A relativistic kinetic energy with a linear-plus-quadratic potential in three dimensions

(a) A particle in three dimensions has H = √(p² + M²) + V with M = 0 and V = 4r² − r/2 (ħ = c = 1). Enclose its lowest energy E₀ with angular momentum ℓ = 2.
(b) As in (a), with V = 4r² − 2r.

Bounds are rounded outwards (lower ones down, upper ones up), and Kato's constant is rounded down. Gaps and percentages come from the rounded numbers as printed.

(a) Writing ψ = r²Yf(r), with Y a spherical harmonic, makes f a radial function in 7 dimensions, on which |p| acts as it does there. As e^(−t|p|) preserves positivity, Barta's |p| ≥ (|p|φ)/φ holds for φ > 0. On the Poisson kernel b(b² + r²)^(−4), and on its integral over b, |p| acts as −∂/∂b.

Kato's inequality has the constant 8/π > 5/2 here, so |p| ≥ (5/2)/r. With U = V + (5/2)/r,
  r(U − 31/6) = 4r³ − r²/2 − 31r/6 + 5/2 = (r − 7/10)²(4r + 51/10) + r/75 + 1/1000 ≥ 0
so E₀ ≥ 31/6 > 5.16.

φ = (9/16 + r²)^(−3) gives |p| ≥ (9/2)/(9/16 + r²). With U = V + (9/2)/(9/16 + r²),
  (16r² + 9)(U − 88/15) = 64r⁴ − 8r³ − 868r²/15 − 9r/2 + 96/5 = (r − 3/4)²(64r² + 88r + 92/15) + 32(r − 7/10)² + 7/100 ≥ 0
so E₀ ≥ 88/15 > 5.86.

φ = (1 + r²)^(−4) gives |p| ≥ (7 − r²)/(1 + r²). With U = V + (7 − r²)/(1 + r²),
  (r² + 1)(U − 119/20) = 4r⁴ − r³/2 − 59r²/20 − r/2 + 21/20 = (r − 7/10)²(4r² + 51r/10 + 15/7) + 61r²/700 + r/1000 ≥ 0
so E₀ ≥ 119/20 = 5.95.

Upper bound. The state f = e^(−a²r²/2) has ⟨H⟩ = 16a/(5√π) + 14/a² − 8/(5√π·a). That is least near a = 2.43, and a = 5/2 gives E₀ ≤ 8/√π + 56/25 − 16/(25√π) < 6.40.

So 5.95 ≤ E₀ ≤ 6.40, a gap of 7.0% of the height above M + min V (6.39). Numerically (uncertified) E₀ ≈ 6.378. On the same scale the lower bounds 5.16, 5.86 and 5.95 miss it by 19%, 8.1% and 6.7%, and the upper by 0.34%.

(b) Kato's inequality has the constant 8/π > 5/2 here, so |p| ≥ (5/2)/r. With U = V + (5/2)/r,
  r(U − 4) = 4r³ − 2r² − 4r + 5/2 = 4r(r − 3/4)² + 4(r − 25/32)² + 15/256 ≥ 0
so E₀ ≥ 4.

φ = (9/16 + r²)^(−3) gives |p| ≥ (9/2)/(9/16 + r²). With U = V + (9/2)/(9/16 + r²),
  (16r² + 9)(U − 75/16) = 64r⁴ − 32r³ − 39r² − 18r + 477/16 = 64(r² − r/4 − 1/2)² + 21(r − 17/21)² + 17/336 ≥ 0
so E₀ ≥ 75/16 > 4.68.

φ = (1 + r²)^(−4) gives |p| ≥ (7 − r²)/(1 + r²). With U = V + (7 − r²)/(1 + r²),
  (r² + 1)(U − 193/40) = 4r⁴ − 2r³ − 73r²/40 − 2r + 87/40 = 4(r² − r/4 − 1/2)² + (77/40)(r − 60/77)² + 19/3080 ≥ 0
so E₀ ≥ 193/40 > 4.82.

Upper bound. The state f = e^(−a²r²/2) has ⟨H⟩ = 16a/(5√π) + 14/a² − 32/(5√π·a). That is least near a = 2.23, and a = 7/3 gives E₀ ≤ 112/(15√π) + 18/7 − 96/(35√π) < 5.24.

So 4.82 ≤ E₀ ≤ 5.24, a gap of 7.7% of the height above M + min V (5.47). Numerically (uncertified) E₀ ≈ 5.218. On the same scale the lower bounds 4.00, 4.68 and 4.82 miss it by 22%, 9.8% and 7.3%, and the upper by 0.40%.